How much frustration a ferromagnet on a modulated triangular lattice survives, J = (−1, −0.25, −0.5, J₄)

Spins 1/2 sit on an infinite triangular lattice with a periodic pattern of couplings. Its 2D cell has four sites (A1 to A3, B), and B(1,−1) is B shifted by (1,−1) cells. Each cell's twelve bonds form four symmetry classes:
class 1, J₁ = −1: A1–B, A2–B, A3–B(1,−1) (making three-arm stars)
class 2, J₂ = −0.25: A1–A2(0,1), A1–A3(0,1), A2–A3 (making triangles)
class 3, J₃ = −0.5: A1–B(1,0), A2–B(0,−1), A3–B (making three-arm stars)
class 4, J₄ > 0: A1–A2(1,0), A1–A3, A2–A3(−1,0) (making triangles)
H = Σ J Sᵢ·Sⱼ counts each bond once, with ħ = 1. Bound J₄*, the largest J₄ at which the fully polarized state is a ground state.

Bounds are rounded outwards (lower ones down, upper ones up). Gaps come from the printed bounds.

Let p₁, p₂, p₃, p₄ average the singlet projector Π = 1/4 − S·S by class. A cell's energy exceeds the polarized state's by 3p₁ + 0.75 p₂ + 1.5 p₃ − 3J₄p₄. Three spins obey aΠ₁₂ + bΠ₂₃ ≥ Π₁₃/(1/a + 1/b) for a, b > 0, like conductances in series. The path A1–B(1,0)–A2(1,0) spans a class-4 bond. Sharing each ferromagnetic coupling among that path's symmetry copies gives 1 to its one class-1 bond and 1/2 to its one class-3 bond. So J₄* ≥ 1/(1 + 2) = 1/3.

To test magnons of long wavelength, tilt the spins by small angles proportional to u = 0, 2, 0, −1 on A1, A2, A3, B, growing by 7 and 2 per cell along the axes. A bond's Π is then proportional to (Δu)², and by class Σ(Δu)² is 1² + 3² + 4² = 26, 2 × 2² + 4² = 24, 1² + 5² + 6² = 62 and 2 × 9² = 162. So J₄* ≤ (26 + 0.25 × 24 + 0.5 × 62)/162 = 7/18 < 0.389.

A search for compact bound states of two, three or four magnons found none that beats one magnon.

Spread the coefficients of 3p₁ + 0.75 p₂ + 1.5 p₃ − 3J₄p₄ over a cluster to make an operator W, perhaps with added terms whose weights cancel over equivalent places. If W ≥ 0, then summing its symmetry copies shows that no state lies below the polarized one, so J₄* ≥ J₄. Here are two of 24 clusters tried with tuned weights, each the best trade-off of bound and simplicity in its size range:
I, A1 with five of its six neighbours: A1, A2(1,0), B(1,0), A3(0,1), A2(0,1), B
II, B with its six neighbours: B, A1, A2, A3(−1,1), A3, A1(−1,0), A2(0,1)
The table has the best J₄ at which a search by Newton's method certified each, to 0.001, with the number of free weights in brackets.
cluster | sites | equal weights | tuned weights | added pair terms | added four-site terms | gap relative to 0.389 | seconds
I | 6 | 0.170 | 0.349 (5) | 0.349 (6) | 0.349 (9) | 10% | 0.2
II | 7 | 0.388 | none free | none free | none free | 0.26% | <0.1

At J₄ = 0.38, number the sites of II from 1 to 7 and share out these weights evenly:
Π, class 1, total 3: 3 over 1–2, 1–3, 1–4
Π, class 2, total 0.75: 0.75 over 2–7, 3–5, 4–6
Π, class 3, total 1.5: 1.5 over 1–5, 1–6, 1–7
Π, class 4, total −1.14: −1.14 over 2–5, 3–6, 4–7
Interval Cholesky factorization proves W ≥ 0.0081 outside the polarized multiplet, where it vanishes, so J₄* ≥ 0.38. The table's 0.388 comes from a separate certificate at that J₄, with equal weights.

The best lower bound is the table's entry for II with equal weights, whose certificate isn't printed. So 0.388 ≤ J₄* ≤ 0.389. The two sides are only 0.001 apart.